Extended Bose–Hubbard model on the body-centred cubic lattice at filling 1/2

Each site of the infinite body-centred cubic lattice holds any number of bosons, n = b†b. A site has 8 neighbours.
H = −Σ_⟨ij⟩ K_ij + (1/3) Σ_⟨ij⟩ n_i n_j + Σ u_i, with K_ij = b_i†b_j + h.c. and u = 5n(n − 1).
Bound e, the lowest energy per site at mean density ⟨n⟩ = 1/2.

Bounds and percentage ranges are rounded outwards (lower ends down, upper ends up). Gaps and other percentages come from the printed numbers.

Anderson's bound writes H as a sum of overlapping cluster Hamiltonians h, each at least its lowest level. A chemical potential handles the density: replacing u by v = u + 2.1n shifts e by 1.05. Each h conserves N = Σ n, so small N can be diagonalized (levels at or near the minimum are rounded down, to certified floors). For the tail of large N, h is bounded by a sum of one-site floors, since ±K_ij ≤ n_i + n_j, and n_i n_j ≥ 0.
A bond has h = −K₁₂ + (1/3)n₁n₂ + (1/8)(v₁ + v₂). On |1, 1⟩, |2, 0⟩ (symmetrized) it is [103/120, −2; −2, 1.775]. For N = 0…3 the lowest levels are 0, −0.7376, −0.735, 0.038. For whole n the floor is 0.625n² − 1.3625n ≥ 0.6n − 1.425 on each end, so h ≥ 0.6N − 2.85, which is at least −0.45 from N = 4 on. So e ≥ −1.05 + 4 × (−0.7376) ≥ −4.001.

For the star of bonds around a site, let h be 0.55u + 1.81n at the centre, plus the mean of 0.45u + 1.79n − 4K + (4/3)n n_centre over its 8 neighbours. For N = 0…8 the lowest levels are 0, −0.605, −0.952, −1.154, −1.2463, −1.2464, −1.162, −0.999, −0.756, and none is below −0.435 from there to N = 18. For whole n the floor is 2.75n² − 4.94n ≥ 0.7n − 2.89 on the centre and 0.28125n² − 0.5575n ≥ 0.7n − 1.39 on each of 8 tips, so h ≥ 0.7N − 14.01, which is at least −0.71 from N = 19 on. The stars add up to H with u replaced by u + 3.6n, so e ≥ −1.8 − 1.2464 ≥ −3.047.

Trial states bound e from above. The best Gutzwiller product of one-site states that was found has probabilities P(0), P(1), … ≈ 0.554, 0.395, 0.049, 0.002, <0.001, … with |⟨b⟩| = 0.68. From its unrounded amplitudes, on-site energy 0.5557, neighbours' interaction 0.3333 and hopping −3.7307 give e ≤ −2.841. Products of clusters of 2 sites, holding 1/8 of the bonds, give −2.847. Those of 4 sites, holding 1/4 of the bonds, give −2.852.

In the table, a cluster's bonds first have equal weights within a class, each with its share of its ends. Then each u, n, K_ij and n_i n_j gets its own weight. The chemical potential is optimized for every entry. Sectors up to the listed N are certified one by one, on symmetric states, which hold the lowest level by Perron–Frobenius. Gaps from the reweighted bounds to −2.852 are relative to T = 3.73, the size of the hopping energy in the cluster product.
clusters | sites | N ≤ | states in the largest sector | e ≥ (equal) | e ≥ (reweighted) | gap | seconds
bonds | 2 | 24 | 13 | −4.001 | −4.001 | 31% | 0.1
4-rings | 4, 4 | 8 | 29 | −3.388 | −3.388 | 14% | 0.2
stars | 9 | 17 | 1025 | −3.050 | −3.047 | 5.2% | 1

Once averaged over the lattice's symmetries, a state has the same ⟨n⟩, ⟨u⟩ and ⟨K⟩ throughout each class, and reweighting exploits that. The optimum of the equally weighted stars has these uncertified averages:
part | averages | its best share of the class's u or K
α: 1 site of degree 8 | ⟨n⟩ = 0.51, ⟨u⟩ = 0.52 | 0.55
β: 8 sites of degree 1 | ⟨n⟩ = 0.49, ⟨u⟩ = 0.42 | 0.45
8 bonds α–β | ⟨K⟩ = 0.95 | 1.00
After reweighting, ⟨u⟩ = 0.47 on sites and ⟨K⟩ = 0.95 on bonds. Leaving the weights of n or of u unoptimized gives −3.047 or −3.048. With all weights free, also making equivalent sites agree on every P(n) up to n = 4 adds nothing visible. Thus −3.047 ≤ e ≤ −2.852, and the Gutzwiller bound is too high by 0.29% to 5.6% of T.

With the hopping scaled by s, using reweighted stars:
s | e ≥ | Gutzwiller e ≤ | its largest |⟨b⟩|
1/4 | −0.383 | −0.270 | 0.59
1/2 | −1.208 | −1.050 | 0.65
3/4 | −2.110 | −1.923 | 0.67
5/4 | −4.003 | −3.784 | 0.69
3/2 | −4.971 | −4.741 | 0.69
2 | −6.927 | −6.681 | 0.70
As e is concave in s, the true hopping energy at s = 1 is at least (−6.927 + 2.852)/1 = −4.075 and at most (−2.852 + 0.383)/0.75 = −3.292.